Moment hierarchy for the spin-1/2 XY model in a field on a modulated dice lattice, J = (0.2, 0.2, 1, 0.5), h = 1

Spins 1/2 with Pauli matrices X, Y, Z sit on an infinite dice lattice with a periodic pattern of couplings. Its 2D cell has twelve sites (A1 to A3, B, C1 to C6, D1, D2), and C1(1,−1) is C1 shifted by (1,−1) cells. Each cell's 24 bonds form four classes of equivalent bonds:
class 1, J₁ = 0.2: A1–C3, A1–C4, A2–C2, A2–C6, A3–C1(1,−1), A3–C5 (making three-site paths)
class 2, J₂ = 0.2: A1–C1, A1–C5, A2–C3(1,0), A2–C4, A3–C2(0,−1), A3–C6 (making three-site paths)
class 3, J₃ = 1: B–C1, B–C2, B–C3(0,1), B–C4, B–C5(0,1), B–C6(−1,1) (making six-arm stars)
class 4, J₄ = 0.5: A1–D1, A1–D2(−1,0), A2–D1, A2–D2, A3–D1, A3–D2(0,−1) (making a connected net)
At these couplings classes 1 and 2 are also equivalent to each other, but only symmetries that keep each class are used.
H = Σ J (XᵢXⱼ + YᵢYⱼ) − h Σ Zᵢ counts each bond once, with h = 1. Bound the ground-state energy per site, e.

Bounds and proved ranges are rounded outwards (lower ends down, upper ends up). Gaps and percentages come from the printed numbers.

Let t₁, t₂, t₃, t₄ be the means of ⟨XX + YY⟩ over each class and m(A), m(B), m(C), m(D) those of ⟨Z⟩ over each letter's sites. Then e = 0.1 t₁ + 0.1 t₂ + 0.5 t₃ + 0.25 t₄ − 0.25 m(A) − (1/12)m(B) − 0.5 m(C) − (1/6)m(D). Averaged over spin rotations about z, a bond has ⟨XX⟩ = ⟨YY⟩ = t/2. Squares give a first bound. Products are symmetrized, so that anticommuting strings cancel, and a string outside H is bounded by ±1.
Call A1 site 0 and C3, C4, C1, C5, D1, D2(−1,0) sites 1 to 6, with T₁ = X₀X₁+X₀X₂+Y₀Y₁+Y₀Y₂, T₂ = X₀X₃+X₀X₄+Y₀Y₃+Y₀Y₄, T₃ = X₀X₅+X₀X₆+Y₀Y₅+Y₀Y₆ and T₄ = Z₀. For V = −1.6 − 0.1 T₁ − 0.1 T₂ − 0.2 T₃ + T₄,
  0 ≤ V² = 2.56 + 0.32 T₁ + 0.32 T₂ + 0.64 T₃ − 3.2 T₄ + 0.01 T₁² + 0.02 T₁T₂ + 0.04 T₁T₃ − 0.2 T₁T₄ + 0.01 T₂² + 0.04 T₂T₃ − 0.2 T₂T₄ + 0.04 T₃² − 0.4 T₃T₄ + T₄².
On average T₁ = 2t₁, T₂ = 2t₂, T₃ = 2t₄, T₄ = m(A), T₁² ≤ 12, T₁T₂ ≤ 8, T₁T₃ ≤ 8, T₁T₄ = 0, T₂² ≤ 12, T₂T₃ ≤ 8, T₂T₄ = 0, T₃² ≤ 12, T₃T₄ = 0 and T₄² = 1, so 0.64 t₁ + 0.64 t₂ + 1.28 t₄ − 3.2 m(A) ≥ −5.08.
Call B site 0 and C1, C2, C4, C3(0,1), C5(0,1), C6(−1,1) sites 1 to 6, with T₁ = X₀X₁+X₀X₂+X₀X₃+X₀X₄+X₀X₅+X₀X₆+Y₀Y₁+Y₀Y₂+Y₀Y₃+Y₀Y₄+Y₀Y₅+Y₀Y₆ and T₂ = Z₀. For V = −5 − 0.5 T₁ + T₂,
  0 ≤ V² = 25 + 5T₁ − 10T₂ + 0.25 T₁² − T₁T₂ + T₂².
On average T₁ = 6t₃, T₂ = m(B), T₁² ≤ 84, T₁T₂ = 0 and T₂² = 1, so 30t₃ − 10m(B) ≥ −47.
Call C1 site 0 and A3(−1,1), A1, B sites 1 to 3, with T₁ = X₀X₁+Y₀Y₁, T₂ = X₀X₂+Y₀Y₂, T₃ = X₀X₃+Y₀Y₃ and T₄ = Z₀. For V = −1.6 − 0.1 T₁ − 0.1 T₂ − 0.5 T₃ + T₄,
  0 ≤ V² = 2.56 + 0.32 T₁ + 0.32 T₂ + 1.6 T₃ − 3.2 T₄ + 0.01 T₁² + 0.02 T₁T₂ + 0.1 T₁T₃ − 0.2 T₁T₄ + 0.01 T₂² + 0.1 T₂T₃ − 0.2 T₂T₄ + 0.25 T₃² − T₃T₄ + T₄².
On average T₁ = t₁, T₂ = t₂, T₃ = t₃, T₄ = m(C), T₁² ≤ 4, T₁T₂ ≤ 2, T₁T₃ ≤ 2, T₁T₄ = 0, T₂² ≤ 4, T₂T₃ ≤ 2, T₂T₄ = 0, T₃² ≤ 4, T₃T₄ = 0 and T₄² = 1, so 0.32 t₁ + 0.32 t₂ + 1.6 t₃ − 3.2 m(C) ≥ −5.08.
Call D1 site 0 and A1, A2, A3 sites 1 to 3, with T₁ = X₀X₁+X₀X₂+X₀X₃+Y₀Y₁+Y₀Y₂+Y₀Y₃ and T₂ = Z₀. For V = −1.6 − 0.3 T₁ + T₂,
  0 ≤ V² = 2.56 + 0.96 T₁ − 3.2 T₂ + 0.09 T₁² − 0.6 T₁T₂ + T₂².
On average T₁ = 3t₄, T₂ = m(D), T₁² ≤ 24, T₁T₂ = 0 and T₂² = 1, so 2.88 t₄ − 3.2 m(D) ≥ −5.72.
Multiplying by 0.078125, 0.008333, 0.15625 and 5/96 and adding gives e ≥ −1.8802 + R, with the remainder R = 0.00001 t₃ − 0.000004 m(B) (rounded away from zero). Since t₃ ≥ −2 and m(B) ≤ 1, R ≥ −0.00003. So e ≥ −1.8803.

Any state bounds e from above. These repeat a unit along the given cell vectors, perhaps with commuting or disjoint gates on top, so that interval arithmetic can evaluate them on the infinite lattice.
optimized unit | repeated by | e ≤
twelve unentangled spins | (1,0) (0,1) | −1.2471
twelve spins with 24 commuting gates exp(−iθSᶻSᶻ), one a bond, in local axes | (1,0) (0,1) | −1.3043
one 12-site cluster | (1,0) (0,1) | −1.3181
one 12-site cluster joined by two 4-site gates | (1,0) (0,1) | −1.3239

The matrix ⟨P†Q⟩ over any list of operators is positive semidefinite in every state. A ground state averaged over symmetries keeps its energy, so entries can be equated under translations and 6 point operations, and many vanish or coincide by spin symmetries and time reversal. Optimizing over the remaining entries, or moments, is a semidefinite program, whose dual certificate is verified in interval arithmetic. Lists are centred on A1, B, C1 and D1, with 1 included, and reach is the sum of an operator's sites' distances from the centre, in bonds. For example, with A1, C3, C1, D1 as sites 0 to 3, the matrix's real part includes
P \ Q | X₀ | X₁ | X₂ | iZ₀Y₂ | iZ₀Y₃
X₀ | 1 | (1/2)t₁ | (1/2)t₂ | (1/2)t₂ | (1/2)t₄
X₁ | (1/2)t₁ | 1 | ⟨X₁X₂⟩ | 0 | 0
X₂ | (1/2)t₂ | ⟨X₁X₂⟩ | 1 | −⟨Z₀Z₂⟩ | 0
iZ₀Y₂ | (1/2)t₂ | 0 | −⟨Z₀Z₂⟩ | 1 | ⟨Y₂Y₃⟩
iZ₀Y₃ | (1/2)t₄ | 0 | 0 | ⟨Y₂Y₃⟩ | 1

rung | operators added (how many at each centre) | moments | e ≥ | relative gap to −1.3239 | seconds
1 | X, Y, Z to reach 1 (21+21+12+12); H's own bond strings to reach 1 (12+12+6+6) | 64 | −1.4940 | 13% | <0.1
2 | X, Y, Z to reach 3 (93+93+75+75); H's own bond strings to reach 3 (36+36+36+36) | 618 | −1.4918 | 13% | 0.4
3 | other Pauli strings on bonds to reach 1 (42+42+21+21) | 1046 | −1.3608 | 2.8% | 0.8
4 | X, Y, Z to reach 5 (219+219+192+192); H's own bond strings to reach 5 (84+84+78+78); other Pauli strings on bonds to reach 3 (126+126+126+126) | 3844 | −1.3497 | 1.9% | 24

Starting from rung 3's −1.3608, each group of operators is either dropped or extended by one shell, and the extensions' gains were used to choose rung 4:
operators | e ≥ if dropped | next reach (how many) | moments | e ≥ if extended
X, Y, Z | −1.3843 | 4 (129+129+147+147) | 1530 | −1.3586
H's own bond strings | −1.3684 | 5 (84+84+78+78) | 1594 | −1.3570
other Pauli strings on bonds | −1.4918 | 3 (126+126+126+126) | 2024 | −1.3528
Dropping other Pauli strings on bonds costs most, 0.131 or 355% of that rung's gap. Of the extensions that were run, that of other Pauli strings on bonds gains most, 0.008 or 22% of that rung's gap.

Rung 4 raises the −1.8803 worked out above to −1.3497, with a separate certificate that isn't printed. So −1.3497 ≤ e ≤ −1.3239, which is 0.0768 to 0.1026 below the unentangled state's −1.2471. Diagonalizing 12 sites with periods (1,0) (0,1) gives an uncertified −1.3544, which the lower bound rules out for the infinite lattice. Minimizing and maximizing a mean under rung 3 and e ≤ −1.3239 bounds it too.
symmetry-averaged mean | rung 4, uncertified | best trial state | proved range
t₁ | −0.669 | −0.588 | −1.038 to −0.286
t₂ | −0.669 | −0.590 | −1.038 to −0.286
t₃ | −0.951 | −0.929 | not run
t₄ | −0.848 | −0.754 | not run
m(A) | 0.494 | 0.542 | not run
m(B) | 0.044 | 0.045 | not run
m(C) | 0.626 | 0.640 | not run
m(D) | 0.531 | 0.563 | −0.005 to 0.897
XX on A1–A2 (2 steps) | 0.381 | not run | 0.164 to 0.627
XX on A1–B (2 steps) | 0.354 | not run | 0.088 to 0.568
XX on A1–C2 (3 steps) | −0.330 | not run | −0.564 to −0.103
XX on A1–C6 (3 steps) | −0.318 | not run | not run
XX on A1–A2(0,−1) (4 steps) | 0.359 | not run | not run

At other values of h, rung 3 and a state with commuting gates, its repeating unit and angles chosen afresh for each row, give these bounds, beside some of the rung's uncertified means:
h | e ≥ | e ≤ | relative gap | m(A) | m(B) | m(C) | m(D) | XX on A1–A2
0.25 | −1.1052 | −1.0474 | 5.5% | 0.10 | 0.003 | 0.21 | 0.15 | 0.48
0.5 | −1.1602 | −1.1002 | 5.5% | 0.22 | 0.01 | 0.36 | 0.27 | 0.47
0.75 | −1.2455 | −1.1865 | 5.0% | 0.34 | 0.03 | 0.49 | 0.39 | 0.45
1.25 | −1.5056 | −1.4520 | 3.7% | 0.64 | 0.07 | 0.72 | 0.66 | 0.32
1.5 | −1.6782 | −1.6268 | 3.2% | 0.80 | 0.10 | 0.79 | 0.82 | 0.20
2 | −2.0839 | −2.0353 | 2.4% | 0.97 | 0.06 | 0.83 | 0.99 | 0.02